A sum of squares for an Anderson impurity model on a tetrahedron

The operator cᵢσ removes an electron of spin σ, with nᵢσ = c†ᵢσcᵢσ and nᵢ = nᵢ↑ + nᵢ↓. Summing over both spins, over all sites and over the bonds 1–2, 1–3, 1–4, 2–3, 2–4, 3–4, H = −Σ t(c†ᵢσcⱼσ + h.c.) + Σ U nᵢ↑nᵢ↓ + Σ ε nᵢ. There are N particles. Enclose the lowest eigenvalue E₀ for
  (a) t = 3; U = 2 on site 1 and 0 elsewhere; ε = −1 on site 1 and 0 elsewhere; N = 2
  (b) t = −1 on 1–2, 1–3, 1–4 and 1 elsewhere; U = 4 on site 1 and 0 elsewhere; ε = −2 on site 1 and 0 elsewhere; N = 5

Bounds are rounded outwards (lower ones down, upper ones up). Unless stated otherwise, percentages come from the rounded numbers as printed.

(a) The aim is to write the energy as a constant plus squares A†A, whose means cannot be negative. H is unchanged by complex conjugation, ↑ ↔ ↓ and the site permutations (2 3 4) and (2 3). Average the ground state over the group that these generate, and write ≃ between operators that then have equal means. Then H ≃ −2n₁↑ − 36c†₁↑c₂↑ − 36c†₂↑c₃↑ + 2n₁↑n₁↓. Take
  A₁ = 10n₄↑ − 9c†₄↑c₁↑ (a G condition, as squares of one-body operators are called)
    A₁†A₁ = 81n₁↑ + 100n₄↑ − 81n₁↑n₄↑ − (90c†₁↑c₄↑ + h.c.) ≃ 81n₁↑ + 100n₂↑ − 180c†₁↑c₂↑ − 81n₁↑n₂↑
  A₂ = n₃↑ − c†₃↑c₂↑ (a G condition)
    A₂†A₂ = n₂↑ + n₃↑ − n₂↑n₃↑ − (c†₂↑c₃↑ + h.c.) ≃ 2n₂↑ − 2c†₂↑c₃↑ − n₂↑n₃↑
  (Σn − 2) ≃ −2 + 2n₁↑ + 6n₂↑, whose mean is 0
Let W = 2A₁†A₁ + 179A₂†A₂ − 93(Σn − 2), and compare it with the energy term by term:
operator | coefficient in W | in 10H
c†₁↑c₂↑ | 2·(−180) = −360 | −360
c†₂↑c₃↑ | 179·(−2) = −358 | −360
n₁↑n₁↓ | 0 | 20
n₁↑ | 2·81 − 93·2 = −24 | −20
n₂↑ | 2·100 + 179·2 − 93·6 = 0 | 0
n₁↑n₂↑ | 2·(−81) = −162 | 0
n₂↑n₃↑ | 179·(−1) = −179 | 0
1 | −93·(−2) = 186 | 0
So 10H ≃ W − 186 + 4n₁↑ − 2c†₂↑c₃↑ + 20n₁↑n₁↓ + 162n₁↑n₂↑ + 179n₂↑n₃↑. As ⟨W⟩ ≥ 0 and products of n's have means in [0, 1] and the other terms in [−½, ½], E₀ ≥ (−186 − 1)/10 = −187/10 = −18.7.

For an upper bound, fill the orbital (1, 1, 1, 1) with both spins. Then γᵢⱼ = ⟨c†ᵢcⱼ⟩ for one spin is the sum of vᵢvⱼ/|v|² over the orbitals v, so γ₁₁ = γ₂₂ = γ₃₃ = γ₄₄ = γ₁₂ = γ₁₃ = γ₁₄ = γ₂₃ = γ₂₄ = γ₃₄ = 1/4. By Wick's theorem, ⟨nᵢnⱼ⟩ = γᵢᵢγⱼⱼ − γᵢⱼ², without the last term for opposite spins, so ⟨n₁↑n₁↓⟩ = 1/16. This gives −72·(1/4) = −18 from the hopping, 2·(1/16) = 1/8 from the interaction and −2·(1/4) = −1/2 from the site terms. So ⟨H⟩ = −147/8 = −18.375.

Hence −18.7 ≤ E₀ ≤ −18.375, a gap of 1.8% of the energy that the trial state gains by hopping (18). Numerically (uncertified) E₀ ≈ −18.3888, so the lower bound has 96% of the slack. Of the unrounded lower bound's slack in the ground state, in shares rounded to add up, the squares in turn hold 8%, 0%, and the leftover terms 92%.

(b) Average as before. Then H ≃ −4n₁↑ + 12c†₁↑c₂↑ − 12c†₂↑c₃↑ + 4n₁↑n₁↓. Take
  A₁ = c†₁↑ − c†₂↑ − c†₃↑ − c†₄↑
    A₁†A₁ = 4 − n₁↑ − n₂↑ − n₃↑ − n₄↑ + (c†₁↑c₂↑ + c†₁↑c₃↑ + c†₁↑c₄↑ − c†₂↑c₃↑ − c†₂↑c₄↑ − c†₃↑c₄↑ + h.c.) ≃ 4 − n₁↑ − 3n₂↑ + 6c†₁↑c₂↑ − 6c†₂↑c₃↑
  A₂ = n₁↑n₁↓
    A₂² = n₁↑n₁↓
  A₃ = c†₁↑c†₁↓ (a Q condition, as squares of pairs c†c† are called)
    A₃†A₃ = 1 − n₁↑ − n₁↓ + n₁↑n₁↓ ≃ 1 − 2n₁↑ + n₁↑n₁↓
  (Σn − 5) ≃ −5 + 2n₁↑ + 6n₂↑, whose mean is 0
Let W = 2A₁†A₁ + 2A₂² + 2A₃†A₃ + (Σn − 5):
operator | in W | in H
c†₁↑c₂↑ | 2·6 = 12 | 12
c†₂↑c₃↑ | 2·(−6) = −12 | −12
n₁↑n₁↓ | 2 + 2 = 4 | 4
n₁↑ | 2·(−1) + 2·(−2) + 2 = −4 | −4
n₂↑ | 2·(−3) + 6 = 0 | 0
1 | 2·4 + 2 − 5 = 5 | 0
So H ≃ W − 5. As ⟨W⟩ ≥ 0, E₀ ≥ −5.

For an upper bound, take the product (unnormalized; a ket lists its sites' occupations 0, ↑, ↓ or 2, and its own creation operators stand in the order of those sites, ↑ before ↓):
  |2↑0⟩ + |20↑⟩ + 2|↑20⟩ + 2|↑↑↓⟩ − 2|↑↓↑⟩ + 2|↑02⟩ on sites 1, 2 and 4, with ⟨c†₁↑c₂↑⟩ = ⟨c†₁↑c₄↑⟩ = 0, ⟨c†₁↓c₂↓⟩ = ⟨c†₁↓c₄↓⟩ = −2/9, ⟨c†₂↑c₄↑⟩ = 1/2, ⟨c†₂↓c₄↓⟩ = 4/9, ⟨n₁↑n₁↓⟩ = ⟨n₁↓⟩ = 1/9, ⟨n₁↑⟩ = 1
  |2⟩ on site 3
The blocks are created one after another. Between two of them, hopping has mean 0, and densities are independent. This gives 4·(−2/9) − 2·(1/2) − 2·(4/9) = −25/9 from the hopping, 4·(1/9) = 4/9 from the interaction and −2 − 2·(1/9) = −20/9 from the site terms. So ⟨H⟩ = −41/9 ≤ −4.5555.

Hence −5 ≤ E₀ ≤ −4.5555, a gap of 16% of the energy that the trial state gains by hopping (2.778). Numerically E₀ ≈ −4.6458, so the lower bound has 80% of the slack. The squares hold 31%, 69%, 0%.